Partition function of an Ising antiferromagnet on the cuboctahedron

Spins σ = ±1 on sites a to l have H = −ΣJσσ′ over 24 bonds.
J = −1: ab, ac, ad, ae, bc, bf, bh, ci, cj, de, df, dg, ej, el, fg, fh, gk, gl, hi, hk, ij, ik, jl, kl
Bound ln Z at kT = 2.

Bounds are rounded outwards (lower ones down, upper ones up), and the gaps between them come from the printed numbers.

As a trial state, keep only the tree ae, bc, cj, dg, ej, fh, gk, hk, ij, ik, kl. Correlations multiply along it, with t = tanh(1/2) = 0.4621, so the other bonds' J⟨σσ⟩ are: ab via ejc, −t⁴; ac via ej, t³; ad via ejikg, −t⁶; bf via cjikh, −t⁶; bh via cjik, t⁵; ci via j, −t²; de via gkij, t⁵; df via gkh, −t⁴; el via jik, −t⁴; fg via hk, t³; gl via k, −t²; hi via k, −t²; jl via ik, t³. Gibbs–Bogoliubov adds (−3t² + 3t³ − 3t⁴ + 2t⁵ − 2t⁶)/T to 12 ln 2 + 11 ln cosh(1/2), so ln Z ≥ 9.409. Retuning the tree's correlations gives 9.463, with kl moving most, to −0.33.

If a random tree contains each bond with probability ρ, then H is the mean of tree models with couplings J/ρ, and convexity bounds ln Z from above. With the three trees
ab, ad, bc, de, dg, fg, fh, gl, ik, jl, kl
ab, ac, bh, de, df, ej, gk, hi, ij, ik, kl
ac, ae, bc, bf, bh, ci, cj, dg, el, gk, hk
equally likely, ln Z ≤ 12 ln 2 + 6 ln cosh(3/4) + 5 ln cosh(3/2) ≤ 14.145. Over all 331,776 spanning trees, ρ is the effective resistance: 11/24 on every bond. That gives 13.870.

Any n sites can hold Σρ ≤ n − 1, and within that limit the best ρ evens out |J|/ρ. The densest part is the whole graph, with Σ|J| = 24 for eleven tree bonds. So ln Z ≤ 12 ln 2 + 11 ln cosh(12/11) ≤ 13.870, whatever the signs.

Splitting Z by the relative signs of some spins merges them into one, which feels the sum of their fields. Each line bounds one branch's ln Z with its own best ρ, after any constant ΣJσσ′/T among the merged spins.
a = b: field −2c − d − e − f − h; −1/2 + 11 ln 2 + 10 ln cosh(23/20) ≤ 12.6487
a = −b: field −d − e + f + h; 1/2 + 11 ln 2 + 9 ln cosh(19/18) + ln cosh(1) ≤ 12.8489
a = b = d: field −2c − 2e − 2f − g − h; −1 + 10 ln 2 + 9 ln cosh(11/9) ≤ 11.443
a = b = −d: field −2c + g − h; 10 ln 2 + 9 ln cosh(1) ≤ 10.836
a = −b = d: field −2e − g + h; 10 ln 2 + 9 ln cosh(1) ≤ 10.836
a = −b = −d: field 2f + g + h; 1 + 10 ln 2 + 9 ln cosh(1) ≤ 11.836
a = b = d = f: field −2c − 2e − 2g − 2h; −2 + 9 ln 2 + 8 ln cosh(5/4) ≤ 9.3243
a = b = d = −f: field −2c − 2e; 9 ln 2 + 8 ln cosh(1) ≤ 9.7086
a = b = −d = f: field −2c − 2h; 9 ln 2 + 8 ln cosh(1) ≤ 9.7086
a = b = −d = −f: field −2c + 2g; 9 ln 2 + 8 ln cosh(1) ≤ 9.7086
a = −b = d = f: field −2e − 2g; 9 ln 2 + 8 ln cosh(1) ≤ 9.7086
a = −b = d = −f: field −2e + 2h; 9 ln 2 + 8 ln cosh(1) ≤ 9.7086
a = −b = −d = f: field 0; 2 + 9 ln 2 + 7 ln cosh(6/7) ≤ 10.5455
a = −b = −d = −f: field 2g + 2h; 9 ln 2 + 8 ln cosh(1) ≤ 9.7086
The table sums Z over these branches and those of further splits, giving each its own retuned tree for the lower bound. The spins are picked greedily for the upper bound, in an untimed search. Gaps are relative to ln Z − 12 ln 2, which by enumeration is 2.092.
spins merged | ln Z ≥ | ln Z ≤ | gap | time
ab | 9.635 | 13.447 | 182% | 0.1 s
abd | 9.836 | 12.716 | 138% | 0.2 s
abdf | 9.999 | 11.905 | 91% | 0.3 s
abdfi | 10.083 | 11.964 | 90% | 0.6 s
abdfic | 10.163 | 11.517 | 65% | 1 s
abdfich | 10.236 | 11.122 | 42% | 2 s
abdfichl | 10.302 | 10.986 | 33% | 2 s

Of eight rings of 3 bonds, all are frustrated; of six rings of 4 bonds, none is frustrated. Enumeration gives the levels −8 (×450), −4 (×960), 0 (×1432), 4 (×768), … and ln Z = 10.410. Bethe's choice ρ = 1 gives 11.201, which the bounds already show to be too high. At other temperatures, without branching, ln Z is bounded as follows.
T | tree ≥ | exact | reweighted ≤
8 | 8.39 | 8.49 | 8.73
4 | 8.62 | 8.95 | 9.88
1 | 12.30 | 14.15 | 24.84
1/2 | 19.55 | 22.11 | 48.70